Hydrogen in a spherical cavity with a screening cloud and a Neumann wall: Temple and Lehmann bounds

In atomic units, H = −½∇² − 1/r + 0.15 − 0.0005r² acts in the 3D continuum region r < 10, with ∂ψ/∂r = 0 at r = 10. The terms after the first two are the potential of a uniform cloud of charge −1 that fills the ball. Enclose E, the lowest level with ℓ = 2. Levels are counted within that sector.

Bounds, including intermediate ones, are rounded outwards (lower ones down, upper ones up). Gaps and percentages come from the printed numbers.

If E < ρ ≤ E₂, the second level, then (H − E)(H − ρ) ≥ 0. That gives Temple's E ≥ ⟨H⟩ − variance/(ρ − ⟨H⟩) whenever ⟨H⟩ < ρ. A polynomial with one node whose local energy Hψ/ψ is proved to exceed 0.202 shows that E₂ does too. Rounding down, take ρ = 0.2.

Put r = 10x and write the radial function as r² f(x). On 0 < x < 1,
  Hf = [−x f″ − 6f′ − (20 − 30x + 10x³)f]/(200x).
The measure is x⁶ dx, and f needs f′(1) = −2f(1). The first three basis functions are
  f₁ = 3 − 2x,  Hf₁ = −(6/25)/x + 13/20 − (3/10)x − (3/20)x² + (1/10)x³
  f₂ = 4x − 3x²,  Hf₂ = −(3/25)/x − 19/100 + (9/10)x − (9/20)x² − (1/5)x³ + (3/20)x⁴
  f₃ = 5x² − 4x³,  Hf₃ = −7/20 − (1/50)x + (23/20)x² − (3/5)x³ − (1/4)x⁴ + (1/5)x⁵
i, j | ⟨fᵢ, fⱼ⟩ | ⟨fᵢ, Hfⱼ⟩ | ⟨Hfᵢ, Hfⱼ⟩
1, 1 | 29/126 | 491/46200 | 55927/100100000
1, 2 | 19/90 | 39/3850 | 11413/18768750
2, 2 | 97/495 | 277/27300 | 21019/27300000
1, 3 | 32/165 | 2467/257400 | 56773/90090000
2, 3 | 2/11 | 90089/9009000 | 24817/27720000
3, 3 | 73/429 | 209/20475 | 116021/102102000

Alone, f₁ has ⟨H⟩ = 1473/31900 ≈ 0.046176 and variance 2.953e-4. Subtracting 2.953e-4/0.1538 ≈ 0.001920 gives E ≥ 0.04425.
The 2×2 secular equation 7407400ε² − 1954200ε + 72421 = 0 has roots 0.044599 and 0.21922 (rounded up), so E ≤ 0.044599. Lehmann's vector, which maximizes the Temple bound, is near
  f = 6f₁ − f₂ = 18 − 16x + 3x²,
  Hf = −(33/25)/x + 409/100 − (27/10)x − (9/20)x² + (4/5)x³ − (3/20)x⁴,
with ⟨H⟩ ≈ 0.045590 and variance 2.056e-4. Subtracting 2.056e-4/0.1544 ≈ 0.001332 gives E ≥ 0.04425.
The 3×3 secular equation ε³ − 0.765914ε² + 0.137251ε − 0.00466711 ≈ 0 has roots 0.044341, 0.20296 and 0.51862 (rounded up), so E ≤ 0.044341. Lehmann's vector is near
  f = 6f₁ − 3f₂ + f₃ = 18 − 24x + 14x² − 4x³,
  Hf = −(27/25)/x + 103/25 − (113/25)x + (8/5)x² + (3/5)x³ − (7/10)x⁴ + (1/5)x⁵,
with ⟨H⟩ ≈ 0.045245 and variance 1.518e-4. Subtracting 1.518e-4/0.1548 ≈ 0.000981 gives E ≥ 0.044264.

More polynomials close the gap, which is given relative to Δ = E₂ − E ≈ 0.158:
functions | Ritz upper | Temple with Ritz's vector | Lehmann lower | gap/Δ | seconds
1 | 0.0462 | 0.0442 | 0.0442 | 0.013 | 0.001
2 | 0.04460 | 0.04383 | 0.04426 | 0.0022 | 0.002
3 | 0.044341 | 0.044224 | 0.044264 | 4.9e-4 | 0.003
4 | 0.0443207 | 0.0443106 | 0.0443118 | 5.6e-5 | 0.004
6 | 0.044319658 | 0.044319636 | 0.044319639 | 1.2e-7 | 0.007
8 | 0.0443196568657 | 0.0443196568577 | 0.0443196568596 | 3.9e-11 | 0.01

At ρ = 0.2, raising the lower bound from 0.044264 to 0.0443196568596 closes 72% of the 3-function gap.

Local-energy bounds on the lowest level at four values of ℓ:
ℓ | lower | upper
0 | −0.35151 | −0.35150
1 | −0.00579 | −0.00578
2 | 0.04431 | 0.04432
3 | 0.09423 | 0.09424
So E lies above the lowest levels of ℓ = 0 and 1, and below every level of ℓ = 3.